Error bounds on the number of promoted electrons in PCl⁻

PCl⁻ has a bond of 2.20 Å, with z pointing from P to Cl. Ĥ is the Coulomb Hamiltonian of 9 electrons (24 more are frozen) in 7 orbitals: 3π⁴ 9σ² 4π³ of Hartree–Fock (ROHF) in aug-cc-pVDZ, and the 2 virtual combinations with the largest summed exchange integrals with them. Its rounded integrals define a finite-basis problem, not the continuum one. Energies are in mEh, with totals counted from E(ROHF) = −800.250 Eh. The spin-averaged Fock levels are 3π −268/−265, 9σ −257 (60% on Cl), 4π −66/67 and 1δ 1163. Percentages are uncertified weights of orbitals on atoms and, below, of vectors in excitations i → a of the ROHF determinant (only the largest are listed).

ψ is the lowest of 124 ²B₂ states (in C₂v), and A is the number of promoted electrons, the total occupation of the orbitals that ROHF leaves empty. Operators are projected on these states. Enclose ⟨A⟩ in ψ from the means E, a and standard deviations σ, Δ of Ĥ, A in trial states φ: configuration interaction truncated by excitation rank. A sharp floor under the second level may be used. Bounds are rounded outwards. Widths are taken from the printed bounds; other table entries, intermediate steps and diagnostics use unrounded values.

As an exception, ratios quoted in the text come from the printed numbers. Bounds on sin θ are rounded up, and the worst-case cos θ down.

The one-electron matrix of A has the rounded eigenvalues 0 (×5), 1 (×2). Filling the unrounded ones from either end with 5 up spins and 4 down spins gives A₋ = 0 ≤ A ≤ A₊ = 4. The determinant is an eigenstate of A, with Δ = 0, and its σ² = 242² is 91% 3π² → 1δ² and 8.7% 3π 4π → 1δ². The second ²B₂ level (99% 3π → 4π), rounded down, is β = 292. A verified Cholesky factorization of Ĥ − β plus a rank-one term proves that only ψ lies below it (this step needs the whole matrix, and is not timed below).

Write ψ = φ cos θ + χ sin θ, with χ ⊥ φ. Any admixture of levels above β adds to the spread of φ's energy, so (Temple, Eckart) tan θ ≤ σ/(β − E), which for CIS is 242.0/(292 + 0.004): at worst, sin θ = 0.639 and cos θ = 0.7692. If B ⪰ 0 has mean b in φ, Cauchy–Schwarz gives ⟨B⟩ ≥ ⟨ψ|B|φ⟩²/b ≥ (b cos θ − Δ sin θ)²/b for a positive bracket (Weinhold). Here a = 3×10⁻⁶ and Δ = 0.001870. For B = A the bracket is 4×10⁻⁶×0.7692 − 0.001870×0.639 = −0.001, which adds nothing to A₋. For B = 4 − A the bracket is 4.000×0.7692 − 0.001870×0.639 = 3.076, so ⟨A⟩ ≤ 4 − 3.076²/4.000 ≈ 1.64.

The same steps for each trial state, with the milliseconds taken to find it, give:
φ | dimension | ms | E | σ | a | Δ | sin θ ≤ | lower | upper
ROHF | 1 | <0.1 | 0.0 | 242 | 0.000 | 0 | 0.639 | A₋ | 1.63
CIS | 4 | 0.2 | −0.004 | 242 | 3×10⁻⁶ | 0.00187 | 0.639 | A₋ | 1.64
CISD | 38 | 0.3 | −25.0 | 24.9 | 0.021 | 0.204 | 0.0784 | 0.001 | 0.078
CISDT | 87 | 0.8 | −25.0 | 24.8 | 0.021 | 0.204 | 0.0782 | 0.001 | 0.078
CISDTQ | 119 | 1 | −25.1 | 0.0981 | 0.02152 | 0.207 | 0.000310 | 0.02138 | 0.02165

The width at CISDTQ is 1.3% of 0.0215, the distance from ROHF's 0 to the uncertified true 0.0215.

Diagonalization (uncertified) gives E₀ = −25.13 and ⟨A⟩ = 0.021518, and locates the slack. For some of the trial states, the table compares the bound on sin θ that an exact E₀ would allow with the true value, and then shows what the error χ is made of and how much it changes ⟨A⟩:
φ | E − E₀ | Eckart's √((E − E₀)/(β − E₀)) | true sin θ | χ | unsigned cosine of χ and (A − a)φ | linear term, sin 2θ ⟨χ, Aφ⟩ | ⟨A⟩ − a
CIS | 25 | 0.29 | 0.10 | 99% doubles | 0.00067 | −2.6×10⁻⁷ | 0.022
CISD | 0.15 | 0.022 | 0.0060 | 98% quadruples | 0.10 | 0.00025 | 0.00039
CISDT | 0.15 | 0.022 | 0.0060 | 99% quadruples | 0.10 | 0.00025 | 0.00039

At CISD, the bound on sin θ is 13 times the truth: it allows for an error only 317 above E₀, while the root-mean-square excitation is 4150. For CISD, (A − a)φ is 99% doubles and χ mainly quadruples, and taking the two as parallel overstates the linear term 10-fold.

With CISDTQ's sin θ ≤ 0.000310, other observables are bounded too:
observable | range | ROHF | a | Δ | lower | upper
occupation of 1δ, the number of electrons in that shell | [0, 4] | 0 | 0.02152 | 0.207 | 0.02138 | 0.02165
dipole moment μ_z, Σqz over all charges q, about the centre of nuclear charge (in D) | [−35.8, 12.5] | 1.929 | 1.9072 | 1.58 | 1.9062 | 1.9083

Varying P–Cl, with new orbitals, CISDTQ gives:
P–Cl | β − E | σ | sin θ ≤ | range | a | Δ | lower | upper
1.90 Å | 341 | 0.127 | 0.000371 | [0, 4] | 0.02150 | 0.207 | 0.02134 | 0.02166
2.20 Å | 317 | 0.0981 | 0.000310 | [0, 4] | 0.02152 | 0.207 | 0.02138 | 0.02165
2.60 Å | 290 | 0.0489 | 0.000169 | [0, 4] | 0.02133 | 0.206 | 0.02125 | 0.02140
3.00 Å | 264 | 0.0238 | 9.01×10⁻⁵ | [0, 4] | 0.021096 | 0.205 | 0.021059 | 0.021134